Certified correlations of the spin-(3/2, ½, ½, 3/2) Heisenberg orthogonal-dimer chain

Each cell n ∈ ℤ has spins aₙ, bₙ, cₙ and dₙ of lengths 3/2, ½, ½ and 3/2 (ħ = 1), and

H = Σₙ [aₙ·bₙ + aₙ·cₙ + bₙ·dₙ + cₙ·dₙ − bₙ·cₙ − dₙ·aₙ₊₁].

Bound the mean of O = (dₙ·aₙ₊₁)², averaged over n, in every ground state, and then other correlations.

Bounds are rounded outwards (lower ones down, upper ones up). Widths come from the printed bounds.

The spectrum of O runs from 0.5625 to 14.0625. A matrix-product state of bond dimension χ = 48 has energy at most U = −6.2491 per cell. A ground state of H is a trial state for H + tΣₙO, so if that operator's energy is at least L(t), then t⟨O⟩ ≥ L(t) − U.

For t = 0.5, that operator is the sum of the translates of

K = a₁·b₁ + a₁·c₁ + b₁·d₁ + c₁·d₁ − b₁·c₁ − d₁·a₂ + 0.5 (d₁·a₂)².

The lowest sectors of K begin at −2.730 for total spin 3/2, −3.403 for 5/2 and −3.915 for 7/2. So ⟨O⟩ ≥ (−3.915 + 6.2491)/0.5 ≥ 4.668.

For t = −0.5, take

K = a₁·b₁ + a₁·c₁ + b₁·d₁ + c₁·d₁ − b₁·c₁ − d₁·a₂ − 0.5 (d₁·a₂)².

The lowest sectors of K begin at −7.193 for total spin 3/2, −8.108 for 5/2 and −8.8703 for 7/2. So ⟨O⟩ ≤ (−8.871 + 6.2491)/(−0.5) ≤ 5.244.

Averaged over translations, any state's density matrix on the consecutive sites b₁, c₁, d₁, a₂, b₂, c₂, d₂, a₃ (written b₁…a₃) has equal marginals on its first and last four spins. Minimizing the energy over all such matrices, at round values of t picked with hindsight from the optimization below, gives:

t | L(t) | ⟨O⟩
−1 | −12.195 | ≤ 5.946
−0.5 | −8.732 | ≤ 4.966
−0.2 | −7.2467 | ≤ 4.988
0.1 | −5.7762 | ≥ 4.729
0.2 | −5.2907 | ≥ 4.792
0.5 | −3.858 | ≥ 4.782

With t optimized for each side, and shown rounded, the interval closes as follows. Each row rests on separate certificates, which are not printed. Widths are fractions of the operator's spectral range.

best cluster tried of each length, by L(0) | L(0) | best t (lower, upper) | ⟨O⟩ | width | time
a₁…a₂ | −6.374 | 0.70, −0.758 | 4.700 to 5.167 | 3.5% | 0.7 s
d₁…a₃ | −6.332 | 0.71, −0.849 | 4.704 to 5.046 | 2.5% | 0.8 s
c₁…a₃ | −6.312 | 0.58, −0.8607 | 4.724 to 5.025 | 2.2% | 0.9 s
b₁…a₃ | −6.265 | 0.303, −0.48 | 4.802 to 4.965 | 1.2% | 3 s

Without any U, b₁…a₃ allows 0.5625 to 14.0625; with U = −5.49999 (χ = 1), 3.767 to 5.838; with U = −5.989 (χ = 2), 4.375 to 5.273.

The same method bounds other means. The last two columns, from the density matrix that gives L(0) and from the trial state, are uncertified.

operator | spectral range | proved on b₁…a₃ | width | at L(0) | trial state
aₙ·bₙ | 2 | −1.047 to −0.894 | 7.7% | −0.974 | −0.971
bₙ·cₙ | 1 | 0.2468 to 0.25 | 0.32% | 0.2500 | 0.2500
dₙ·aₙ₊₁ | 6 | 2.062 to 2.181 | 2.0% | 2.129 | 2.117
(dₙ·aₙ₊₁)² | 13.5 | 4.802 to 4.965 | 1.2% | 4.893 | 4.877
cₙ·aₙ₊₁ | 2 | −0.784 to −0.597 | 9.4% | −0.694 | −0.679
aₙ·dₙ | 6 | 2.183 to 2.25 | 1.1% | 2.247 | 2.230
cₙ·bₙ₊₁ | 1 | 0.154 to 0.237 | 8.3% | 0.201 | 0.185
aₙ·aₙ₊₁ | 6 | 2.000 to 2.217 | 3.6% | 2.147 | 2.045
cₙ·dₙ₊₁ | 2 | −0.959 to −0.420 | 27% | −0.693 | −0.580

These averages over n have consequences. The spins aₙ and bₙ are entangled for at least some n, as −0.894 < −0.75, the limit for separable states.